Free energy of the three-level solid-on-solid model on the square lattice with two types of bond

The infinite square lattice has a site at each integer (x,y). Sites that differ by (1,0) share a bond of type 1, and those that differ by (0,1) share a bond of type 2. Each site has a height h = 0 to 2, with steps gᵢⱼ = |hᵢ − hⱼ|, and eᵢ is 1 at either wall (h = 0 or 2) and 0 between them. The Boltzmann weight has a factor (1/3)^gᵢⱼ for each bond of type 1, (3/4)^gᵢⱼ for each bond of type 2 and (4/3)^eᵢ for each site. Bound κ = lim Z^(1/N), where Z sums these weights on a rectangle of N sites with free boundaries. The free energy per site is −kT ln κ.

Bounds are rounded outwards (lower ones down, upper ones up), and the gaps between them come from the printed numbers.

Let λₙ and μₙ be the growth factors of Z per row on an open strip and on a cylinder, with rows of n sites along y. Building Z column by column instead uses a matrix S that is symmetric, because the weights are mirror symmetric. It is also positive semidefinite, by Schur's product theorem, since the matrix of weights along a bond of a row is. Rayleigh's principle for S, with half of a strip as trial vector, gives κ^(n−m) ≥ λₙ/λₘ for any m < n, and tr Sⁿ gives κⁿ ≤ μₙ (Calkin–Wilf).

Each growth factor is the top eigenvalue of a transfer matrix T. Rows equivalent under spatial symmetry or exchanging 0 with 2 form one class. Entry (i, j) sums the weights of all rows of class j that can follow one of class i.

Strip of 1, on 0, 1: 27T = [40 9; 24 27], so λ₁ = (67 + √1033)/54 ≈ 1.8359.
Strip of 2, on 00, 01, 02, 11: 729T = [1312 540 162 81; 480 972 270 243; 288 540 738 81; 288 972 162 729] maps (28, 25, 19, 28) to (55582, 49674, 37854, 55854), so 55582/28 ≤ 729λ₂ ≤ 55854/28. Numerically, λ₂ ≈ 2.7266.
Cylinder of 2, joined both ways round, on 00, 01, 02, 11: 5832T = [10496 3240 729 648; 3840 5832 1215 1944; 2304 3240 3321 648; 2304 5832 729 5832] maps (8, 6, 4, 7) to (110860, 84180, 55692, 97164), so 110860/8 ≤ 5832μ₂ ≤ 84180/6. Numerically, μ₂ ≈ 2.3851.
Cylinder of 3, on 000, 001, 002, 011, 012, 111: 157464T = [373760 159408 43740 43740 19683 5832; 125952 198288 57348 96228 41553 17496; 46080 76464 147420 43740 66339 5832; 46080 128304 43740 183708 72171 52488; 27648 73872 88452 96228 111537 17496; 27648 104976 26244 236196 59049 157464] maps (27, 19, 11, 17, 12, 20) to (14697828, 10283436, 5974884, 9201924, 6447276, 10902924), so 6447276/12 ≤ 157464μ₃ ≤ 10902924/20. Numerically, μ₃ ≈ 3.4461.

Each eigenvalue lies between a Rayleigh quotient and the largest ratio (Tv)ᵢ/vᵢ of a positive vector (Collatz–Wielandt), and what follows uses those enclosures unrounded, or the exact values. The table takes the best m, and gives the least gap so far in ln κ over the estimated entropy, Δ ≈ 0.67 per site.
n | m | κ ≥ | κ ≤ | gap/Δ | time
2 | 1 | 1.4851 | 1.5444 | 5.8% | <0.01 s
3 | 2 | 1.4892 | 1.5105 | 2.1% | <0.01 s
4 | 3 | 1.4902 | 1.5008 | 1.1% | <0.01 s
5 | 4 | 1.4905 | 1.4967 | 0.62% | <0.01 s
6 | 5 | 1.4907 | 1.4947 | 0.40% | <0.01 s
7 | 6 | 1.4908 | 1.4935 | 0.27% | 0.02 s
8 | 7 | 1.4909 | 1.4927 | 0.18% | 0.08 s
9 | 8 | 1.4909 | 1.4923 | 0.14% | 0.2 s
10 | 9 | 1.49097 | 1.49191 | 0.094% | 0.9 s
11 | 10 | 1.49099 | 1.49168 | 0.069% | 3 s
12 | 11 | 1.49099 | 1.49152 | 0.053% | 15 s

The trial vector may also weight the states 0, 1, 2 along each side of the strip: (43, 47, 50) lifts √(λ₃/λ₁) from 1.48717 to 1.48766, and (8, 7, 8) lifts √(λ₅/λ₃) from 1.49039 to 1.49064. Strips and cylinders with rows along x give 1.489 ≤ κ ≤ 1.504 up to n = 8.

Altogether 0.39944 ≤ ln κ ≤ 0.39980. With all weights raised to the powers 1 ∓ 0.05, μ₁₂ gives κ ≤ 1.51577 and κ ≤ 1.47582. As ln κ is convex in that power, chords to κ ≥ 1.49099 bound its slope, the mean log weight per site: −0.33 ≤ ⟨ln w⟩ ≤ −0.20. So the entropy has 0.59 ≤ ln κ − ⟨ln w⟩ ≤ 0.73.